Lower bounds from smaller clusters, for charges (+3, +2, −1, −2, −2) of masses (∞, 1.5, 1, 1, 1) in a plane

Five point charges move in a continuous plane, with H = Σ pᵢ²/2mᵢ + Σᵢ<ⱼ qᵢqⱼ/rᵢⱼ and ħ = 1. Particles 1 to 5 have charges +3, +2, −1, −2, −2 and masses ∞, 1.5, 1, 1, 1. E is the bottom of the spectrum, with identical particles symmetric in space. Labels such as 13 name groups of particles. Bound E by splitting H.

Bounds are rounded outwards (lower ones down, upper ones up). Gaps, and percentages of them, come from the printed numbers.

If H is split into pieces, E is at least the sum of their ground energies. An attraction −g/r with kinetic energy νk²/2, where the momentum k is conjugate to the separation, has the ground energy −2g²/ν. An isolated pair has ν = 1/mᵢ + 1/mⱼ:
attracting pairs | g | ν | energy alone
13 | 3 | 1 | −18
14, 15 | 6 | 1 | −72
23 | 2 | 5/3 | −4.8
24, 25 | 4 | 5/3 | −19.2

Drop the repulsions (12, 34, 35, 45) and divide each particle's kinetic energy equally among its attractions. Rounded down, the pairs get ν₁₃ = ν₁₄ = ν₁₅ = 0.5; ν₂₃ = ν₂₄ = ν₂₅ = 13/18, so E ≥ −2[9/0.5 + 2 × 36/0.5 + 4/(13/18) + 2 × 16/(13/18)] ≥ −423.70. Better, particle 2 gives 0.5 to 24 and 0.5 to 25; 3 gives 0.6 to 13 and 0.4 to 23; 4 gives 0.8 to 14 and 0.2 to 24; 5 gives 0.8 to 15 and 0.2 to 25. Then ν₁₃ = 0.6; ν₁₄ = ν₁₅ = 0.8; ν₂₃ = 0.4; ν₂₄ = ν₂₅ = 8/15, and E ≥ −2[9/0.6 + 2 × 36/0.8 + 4/0.4 + 2 × 16/(8/15)] = −350.00.

Any combination Σcₙpₙ with cⱼ − cᵢ = 1 (and c₁ = 0) is conjugate to the separation of i and j. A semidefinite program picks
k₁₃ = 0.06p₂ + p₃ + 0.011p₄ + 0.011p₅, ν₁₃ = 0.72
k₁₄ = 0.175p₂ + 0.03p₃ + p₄ + 0.028p₅, ν₁₄ = 0.856
k₁₅ = 0.175p₂ + 0.03p₃ + 0.028p₄ + p₅, ν₁₅ = 0.856
k₂₃ = −0.307p₂ + 0.693p₃ − 0.038p₄ − 0.038p₅, ν₂₃ = 0.559
k₂₄ = −0.588p₂ − 0.07p₃ + 0.412p₄ − 0.073p₅, ν₂₄ = 0.807
k₂₅ = −0.588p₂ − 0.07p₃ − 0.073p₄ + 0.412p₅, ν₂₅ = 0.807
To three decimals, Σνk² is 0.666p₂² + 0.998p₃² + 0.999p₄² + 0.999p₅² − 0.001p₂·p₃ + 0.001p₃·p₄ + 0.001p₃·p₅ + 0.001p₄·p₅, and twice the kinetic energy is 0.667p₂² + p₃² + p₄² + p₅². Unrounded, the latter minus the former is positive semidefinite. So E ≥ −2[9/0.72 + 2 × 36/0.856 + 4/0.559 + 2 × 16/0.807] ≥ −286.85.

A triple can also keep part of a repulsion. Each takes a positive part of the kinetic form, which fixes its three ν (rounded here, with their shares of the isolated values; the rest of each is spent in triples that lack that pair). Its energy is at least inf (hφ)/φ for its Hamiltonian h and any φ > 0 (Barta). Here log φ is a polynomial of 255 terms in compactified distances, and Bernstein expansions verify the infimum. With optimized shares:
134 (and likewise 135): potential −1.44/r₁₃ − 0.84/r₁₄ + 1.3/r₃₄, with ν₁₃ = 0.3678 (37%), ν₁₄ = 0.1346 (13%), ν₃₄ = 0.3977 (20%). Its pair 13 alone would have −11.28, and the triple is above −11.436.
145: potential −3.24/r₁₄ − 3.24/r₁₅ + 4/r₄₅, with ν₁₄ = 0.4711 (47%), ν₁₅ = 0.4711 (47%), ν₄₅ = 0.7740 (39%). Its pair 14 alone would have −44.57, and the triple is above −45.107.
234 (and likewise 235): potential −0.94/r₂₃ − 0.48/r₂₄ + 0.7/r₃₄, with ν₂₃ = 0.3673 (22%), ν₂₄ = 0.1426 (8.6%), ν₃₄ = 0.0802 (4.0%). Its pair 23 alone would have −4.811, and the triple is above −4.915.
123: potential −0.12/r₁₃ − 0.12/r₂₃ + 0.06/r₁₂, with ν₁₃ = 0.05796 (5.8%), ν₂₃ = 0.07251 (4.4%), ν₁₂ = 0.00157 (0.24%). Its pair 13 alone would have −0.497, and the triple is above −0.878.
124 (and likewise 125): potential −1.92/r₁₄ − 3.52/r₂₄ + 2.97/r₁₂, with ν₁₄ = 0.3819 (38%), ν₂₄ = 0.9707 (58%), ν₁₂ = 0.1830 (27%). Its pair 24 alone would have −25.53, and the triple is above −26.318.
No attraction goes to 245. So E ≥ −2 × 11.436 − 45.107 − 2 × 4.915 − 0.878 − 2 × 26.318 ≥ −131.33.

From above, 300 correlated Gaussians give E ≤ −110.80, in ball arithmetic. Relative to that energy:
pieces | E ≥ | gap | seconds
pairs, equal shares | −423.70 | 282% | –
pairs, tuned shares | −350.00 | 216% | –
pairs, mixed momenta | −286.85 | 159% | 0.04
triples | −131.33 | 19% | 330
Thus −131.33 ≤ E ≤ −110.80, from the row for triples. Triples close 88% of the gap that pairs leave.

The rest is uncertified. The triples' own trial energies add up to −129.44, so up to about 9.2% of their gap comes from bounding them, and the rest from the splitting. With the repulsions dropped, the best triples would give about −272. In the Gaussian state the repulsion is 35.8 (12), 16.2 (34, 35) and 37.1 (45), or 51% of the pairs' gap of 176.05. Each triple's mean in that state exceeds its bound. The last column is the loss, relative to |E|, of the best splitting without that triple and its copies.
triple | mean | excess, over all copies | loss without it
134 (×2) | −9.875 | 3.122 | 9.7%
145 | −39.818 | 5.289 | 26%
234 (×2) | −2.748 | 4.334 | 4.9%
123 | −0.514 | 0.364 | under 0.5%
124 (×2) | −22.613 | 7.410 | 51%

The relaxations' optimal ⟨1/r⟩, beside the Gaussian state's:
pairs | coupling | pairs' optimum | triples' optimum | Gaussians
12 | +6 | dropped | 5.6 | 5.96
13 | −3 | 16.7 | 9.3 | 4.91
14, 15 | −6 | 28.0 | 17 | 18.9
23 | −2 | 14.3 | 7.9 | 4.51
24, 25 | −4 | 19.8 | 10 | 7.47
34, 35 | +2 | dropped | 3.7 | 4.05
45 | +4 | dropped | 5.1 | 9.28